Onsager's lower bound for Md³⁰⁺

The mendelevium ion Md³⁰⁺ has 71 electrons and a fixed nucleus, with H = Σᵢ(−½∇ᵢ² − 101/rᵢ) + W (continuum, nonrelativistic, atomic units), where W sums 1/rᵢⱼ over 2485 pairs. Bound its lowest energy E by replacing W with a one-electron potential.

Bounds are rounded outwards (lower ones down, upper ones up). Gaps and percentages come from the printed numbers.

The Hartree–Fock determinant [Xe] 4f¹⁴ 5d³ ⁴F gives E ≤ −31653. Its repulsion, 9491, is a spherical Hartree energy of 9960 less X = 469 for exchange and self-interaction. Dropping W leaves hydrogenic shells with 2, 8, 18, 32 and 11 electrons, so E ≥ −101²(2/2 + 8/8 + 18/18 + 32/32 + 11/50) ≥ −43049.

Smear each electron into a unit cloud ∝ exp(−|x − xᵢ|²/s²). By Newton's theorem two clouds repel by at most 1/rᵢⱼ, and the 71 clouds minus any screening charge σ have positive Coulomb energy, a square that we drop. If σ is a sum of Gaussians with charges q and radii a,

W ≥ Σᵢu(rᵢ) − D,  u(r) = Σq erf(r/√(a² + s²))/r − 1/(√(2π)s),  D = ΣΣqq′/√(π(a² + a′²)).

The electrons are now independent, so E is at least the sum of the 71 lowest levels of −½∇² − 101/r + u, less D. One Gaussian, with q = 60.8, a = 0.17 and s = 0.045, makes u = 60.8 erf(r/√0.030925)/r − 1/(0.045√(2π)) and D = 60.8²/(0.17√(2π)) ≤ 8674.98. Sturm counts bound the levels from below, per electron: 1s² −4720.48, 2s² −910.33, 2p⁶ −905.76, 3s² −256.92, 3p⁶ −249.34, 3d¹⁰ −232.90, 4s² −102.69, 4p⁶ −97.52, 4d¹⁰ −86.36, 4f¹⁴ −67.10, 5s² −60.35, 5p⁶ −58.00, 5d³ −53.23, so E ≥ −24256.95 − 8674.98 ≥ −32932.

Mean radii run from 0.015 to 0.64, so let each electron take, at each r, the allowed s that makes u largest. Each row refits the parameters (the first four rows start from the later ones), and its gap is measured from −31653.

Gaussians in σ | total charge | allowed widths | E ≥ | gap | gap/X | seconds
1 | 60.8 | 0.045 | −32932 | 1279 | 2.73 | 0.6
5 | 71.06 | 0.036 | −32518 | 865 | 1.84 | 0.5
4 | 71.1 | 0.022, 0.068 | −32247 | 594 | 1.27 | 0.7
5 | 71.13 | 0.017, 0.038, 0.089 | −32178 | 525 | 1.12 | 0.9
1 | 57.6 | all | −32705 | 1052 | 2.24 | 0.4
2 | 67.3 | all | −32161 | 508 | 1.08 | 0.5
3 | 69.4 | all | −32115 | 462 | 0.985 | 1
4 | 70.7 | all | −32107 | 454 | 0.968 | 2
5 | 70.9 | all | −32106 | 453 | 0.966 | 2

Of the first row's gap, more Gaussians alone remove 32%, free widths alone 18%, and both 65%.

With the single width 0.036, (q, a) = (0.86, 0.038), (4.6, 0.046), (14.5, 0.089), (33.7, 0.23), (17.4, 0.48) gives D ≤ 9497.16 and, per electron, the lower bounds 1s² −4634.75, 2s² −859.11, 2p⁶ −845.82, 3s² −249.17, 3p⁶ −238.94, 3d¹⁰ −215.96, 4s² −93.63, 4p⁶ −88.37, 4d¹⁰ −77.50, 4f¹⁴ −61.86, 5s² −49.30, 5p⁶ −46.96, 5d³ −42.40, so E ≥ −23020.30 − 9497.16 ≥ −32518.

The last row's (q, a) = (1.6, 0.014), (5, 0.038), (13.9, 0.091), (33.3, 0.23), (17.1, 0.49) gives D ≤ 9797.49 (the unrounded sum of self-energies near 72.9, 262, 847, 1923, 238 and cross terms near 223, 273, 261, 63.0, 795, 806, 196, 2112, 538, 1187). At a few radii, with one term for each Gaussian and the smeared electron's self-energy last, adding the terms as rounded:

r | best s | u(r) | screened charge 101 − ru
0.01 | 0.010 | 94 + 141 + 171 + 163 + 39 − 40 = 568 | 95.3
0.02 | 0.013 | 69 + 130 + 168 + 163 + 39 − 31 = 538 | 90.2
0.05 | 0.022 | 31.8 + 89.3 + 152.9 + 160.1 + 39.2 − 18.1 = 455.2 | 78.2
0.1 | 0.035 | 16.0 + 49.7 + 118.6 + 152.1 + 38.7 − 11.4 = 363.7 | 64.6
0.2 | 0.059 | 8.0 + 25.0 + 68.9 + 127.6 + 37.1 − 6.8 = 259.8 | 49.0
0.5 | 0.15 | 3.20 + 10.00 + 27.80 + 65.93 + 28.47 − 2.66 = 132.74 | 34.6
1 | 0.36 | 1.60 + 5.00 + 13.90 + 33.27 + 16.76 − 1.11 = 69.42 | 31.6

Its lowest levels, beside those of the bare nucleus:

subshell | electrons | −101²/2n² | level ≥ | running sum
1s | 2 | −5101 | −4547.94 | −9095.88
2s | 2 | −1275 | −837.39 | −10770.66
2p | 6 | −1275 | −815.86 | −15665.82
3s | 2 | −567 | −243.94 | −16153.70
3p | 6 | −567 | −232.78 | −17550.38
3d | 10 | −567 | −211.44 | −19664.78
4s | 2 | −319 | −88.54 | −19841.86
4p | 6 | −319 | −83.10 | −20340.46
4d | 10 | −319 | −72.76 | −21068.06
4f | 14 | −319 | −58.30 | −21884.26
5s | 2 | −204 | −41.76 | −21967.78
5p | 6 | −204 | −39.30 | −22203.58
5d | 3 | −204 | −34.76 | −22307.86

So E ≥ −22307.86 − 9797.49 ≥ −32106, and the gap of 453 is 1.4% of the upper bound's size and 4.8% of the repulsion. Deleting each Gaussian in turn, without refitting, costs 70, 320, 1108, 2256 and 252.

Evaluating each step in the determinant splits the gap (uncertified):

source | first row | last row
smearing | 553 | 197
square: clouds about their spherical mean | 331 | 251
square: that mean minus σ | 330 | 1
the rest: orbital relaxation, mesh and rounding | 65 | 4

The hole energy, u minus the potential of σ, stands in for exchange. Per electron:

orbital | ⟨r⟩ | s there | exchange | hole energy | ratio
1s | 0.015 | 0.012 | −35.7 | −54.5 | 1.5
2s | 0.062 | 0.025 | −15.0 | −26.1 | 1.7
2p | 0.053 | 0.023 | −15.0 | −28.9 | 1.9
3s | 0.15 | 0.047 | −7.86 | −14.2 | 1.8
3p | 0.15 | 0.047 | −7.73 | −15.0 | 1.9
3d | 0.13 | 0.042 | −7.59 | −15.8 | 2.1
4s | 0.32 | 0.088 | −4.31 | −7.81 | 1.8
4p | 0.32 | 0.088 | −4.15 | −7.96 | 1.9
4d | 0.31 | 0.085 | −3.87 | −8.05 | 2.1
4f | 0.29 | 0.080 | −3.50 | −8.09 | 2.3
5s | 0.61 | 0.19 | −1.85 | −3.87 | 2.1
5p | 0.62 | 0.20 | −1.64 | −3.82 | 2.3
5d | 0.64 | 0.20 | −1.56 | −3.68 | 2.4

Summed over the determinant's electrons, hole energies overshoot exchange by 38, 106, 138, 136 and 23 in shells n = 1, 2, 3, 4 and 5. The gap is 13 times the 5d orbital's binding energy, 33.6, far too coarse for ionization energies.